Handy–Bessis bounds for a linear rotor in the potential 3 cos³θ − 25 cos⁴θ + 8 cos⁶θ, with M = 2

A linear rigid rotor at an angle θ to a field has H = J² + V, with V = 3 cos³θ − 25 cos⁴θ + 8 cos⁶θ, in units of its rotational constant. Its angular momentum about the field is M = 2, and J is not truncated. Bound the lowest level of this sector, E₀.

Bounds, including derived ones, are rounded outwards (lower ones down, upper ones up). Widths and widening factors come from the printed numbers.

Let z = cos θ, with a prime for d/dz. The lowest state has no node, so μₜ = ∫zᵗ Gψ dz, with G = (1 − z²), are the moments of a positive measure. For a test function Gh, (H − E)Gh = GR with
  R = (z² − 1)h″ + 6zh′ + (8z⁶ − 25z⁴ + 3z³ + 6 − E)h.
At E = E₀, ∫GRψ dz = 0. Taking h = zᵗ gives
  8μₜ₊₆ − 25μₜ₊₄ + 3μₜ₊₃ + [(t + 2)(t + 3) − E]μₜ − t(t − 1)μₜ₋₂ = 0
With μ₀ = 1, in terms of E, μ₁, μ₂, μ₃, μ₄ and μ₅,
  μ₆ = −0.75 + 0.125E − 0.375μ₃ + 3.125μ₄
  μ₇ = −1.5μ₁ + 0.125Eμ₁ − 0.375μ₄ + 3.125μ₅
  μ₈ = (−134 + 25E − 160μ₂ + 8Eμ₂ − 75μ₃ + 625μ₄ − 24μ₅)/64
  μ₉ = (18 − 3E − 252μ₁ + 25Eμ₁ − 231μ₃ + 8Eμ₃ − 150μ₄ + 625μ₅)/64

Their Hankel matrix must be positive, also when weighted by 1 − z². For instance,
  μ₄μ₆ − μ₅² = −0.75μ₄ + 0.125Eμ₄ − 0.375μ₃μ₄ + 3.125μ₄² − μ₅² ≥ 0
Where that fails, some h has R > 0, which the integral above forbids at E₀. At E = 2.8,
  h = z⁴ + 0.2z² + 0.36
  h′ = 4z³ + 0.4z
  h″ = 12z² + 0.4
  R = 8z¹⁰ − 23.4z⁸ + 3z⁷ − 2.12z⁶ + 0.6z⁵ + 30.2z⁴ + 1.08z³ − 8.56z² + 0.752
R is positive for −1 < z < 1, with minimum 0.051 at z ≈ −0.407. As h > 0 too, the local energy E + R/h exceeds E, and E₀ > 2.8 (Barta).
At E = 4.505,
  h = z⁸ − z⁷ + z⁶ − z⁵ + 3.7z⁴ − 1.4z³ + 2.78z² − 1.094z + 3.758
  h′ = 8z⁷ − 7z⁶ + 6z⁵ − 5z⁴ + 14.8z³ − 4.2z² + 5.56z − 1.094
  h″ = 56z⁶ − 42z⁵ + 30z⁴ − 20z³ + 44.4z² − 8.4z + 5.56
  R = 8z¹⁴ − 8z¹³ − 17z¹² + 20z¹¹ + 1.6z¹⁰ + 16.8z⁹ + 32.235z⁸ − 48.147z⁷ − 32.141z⁶ + 26.195z⁵ + 11.4995z⁴ − 4.419z³ − 1.3239z² + 0.20047z + 0.05821
R is positive for −1 < z < 1, with minimum 0.0036 at z ≈ 0.324. Also h > 0, so E₀ > 4.505.
At E = 7,
  h = −1
  h′ = 0
  h″ = 0
  R = −8z⁶ + 25z⁴ − 3z³ + 1
R is positive for −1 < z < 1, with minimum 1.0 at z ≈ 0.0904. Here h < 0, so the local energy E + R/h is below E, and E₀ < 7.
At E = 4.6,
  h = −z⁶ + z⁵ − 2z⁴ + 0.7z³ − 1.65z² + 0.65z − 2.27
  h′ = −6z⁵ + 5z⁴ − 8z³ + 2.1z² − 3.3z + 0.65
  h″ = −30z⁴ + 20z³ − 24z² + 4.2z − 3.3
  R = −8z¹² + 8z¹¹ + 9z¹⁰ − 22.4z⁹ + 39.8z⁸ − 18.3z⁷ − 42.21z⁶ + 30.2z⁵ + 13.9z⁴ − 9.03z³ − 1.41z² + 0.61z + 0.122
R is positive for −1 < z < 1, with minimum 0.026 at z ≈ −0.195. Here h < 0, so the local energy E + R/h is below E, and E₀ < 4.6.
The table has the best bounds found as more moments are used, each with an exactly checked h. Diagonalization guides the search for E. The interval's width is relative to the first excitation energy in this sector, E₁ − E₀ ≈ 3.73.

moments up to | matrix size | E₀ | width | seconds
z⁶ | 4 | [−14.1, 6.1] | 5.4 | 0.04
z⁸ | 5 | [−2.5, 5.6] | 2.2 | 0.03
z¹⁰ | 6 | [2.9, 4.78] | 0.50 | 0.03
z¹² | 7 | [4.35, 4.59] | 0.064 | 0.05
z¹⁴ | 8 | [4.509, 4.529] | 0.0054 | 0.04
z¹⁶ | 9 | [4.51900, 4.51958] | 1.6×10⁻⁴ | 0.06
z²⁰ | 11 | [4.519214, 4.519232] | 4.8×10⁻⁶ | 0.08
z²⁴ | 13 | [4.51922211, 4.51922214] | 8.0×10⁻⁹ | 0.2

With moments up to z¹²: leaving out the matrix weighted by 1 − z² widens the interval to [3.9, 4.86], by a factor of 4.0.

E₀ is concave in the coefficient of z⁶ in V, with slope ⟨z⁶⟩. The same method gives E₀ ≥ 4.4624886 at 7 and E₀ ≥ 4.5737701 at 9. The chords to E₀ ≤ 4.51922214 at 8 put ⟨z⁶⟩ in [0.0545, 0.0568], and diagonalization gives 0.0556.

Perturbation theory about the free rotor multiplies its lowest state by 1 + h₁ + h₂ + …, with
  h₁ = (−693z + 2820z² − 693z³ + 3290z⁴ − 672z⁶)/5544
Its partial sums, of the terms as rounded, compare with the best bounds on E₀ as follows.

order | energy term | sum | (sum − nearer bound)/(E₁ − E₀)
0 and 1 | 1151/231 ≈ 4.98268 | 4.98268 | 0.12
2 | ≈ −0.27670 | 4.70598 | 0.050
3 | ≈ −0.10722 | 4.59876 | 0.021
4 | ≈ −0.04560 | 4.55316 | 0.0091
5 | ≈ −0.02000 | 4.53316 | 0.0037
6 | ≈ −0.00871 | 4.52445 | 0.0014

Let E* be the lowest level for M = 3. With test functions (1 − z²)^(3/2) h,
  R = (z² − 1)h″ + 8zh′ + (8z⁶ − 25z⁴ + 3z³ + 12 − E)h
  8μₜ₊₆ − 25μₜ₊₄ + 3μₜ₊₃ + [(t + 3)(t + 4) − E]μₜ − t(t − 1)μₜ₋₂ = 0
  μ₆ = −1.5 + 0.125E − 0.375μ₃ + 3.125μ₄
  μ₇ = −2.5μ₁ + 0.125Eμ₁ − 0.375μ₄ + 3.125μ₅
  μ₈ = (−284 + 25E − 240μ₂ + 8Eμ₂ − 75μ₃ + 625μ₄ − 24μ₅)/64
At E = 11.12,
  h = z⁶ − z⁵ + 2.4z⁴ − 0.6z³ + 1.6z² − 0.5z + 3.8
  h′ = 6z⁵ − 5z⁴ + 9.6z³ − 1.8z² + 3.2z − 0.5
  h″ = 30z⁴ − 20z³ + 28.8z² − 3.6z + 3.2
  R = 8z¹² − 8z¹¹ − 5.8z¹⁰ + 23.2z⁹ − 50.2z⁸ + 18.2z⁷ + 67.48z⁶ − 43.58z⁵ − 18.788z⁴ + 12.872z³ + 1.408z² − 0.84z + 0.144
R is positive for −1 < z < 1, with minimum 0.046 at z ≈ −0.424. Also h > 0, so E* > 11.12.
At E = 11.3,
  h = −z⁴ + 0.3z³ − 0.6z² + 0.15z − 1.6
  h′ = −4z³ + 0.9z² − 1.2z + 0.15
  h″ = −12z² + 1.8z − 1.2
  R = −8z¹⁰ + 2.4z⁹ + 20.2z⁸ − 9.3z⁷ + 3.1z⁶ − 5.55z⁵ − 4.25z⁴ + 4.41z³ + 0.78z² − 0.495z + 0.08
R is positive for −1 < z < 1, with minimum 0.035 at z ≈ 0.158. Here h < 0, so the local energy E + R/h is below E, and E* < 11.3.
Moments up to z²⁴ put E* in [11.18859095, 11.18859097], and E* − E₀ in [6.66936881, 6.66936886].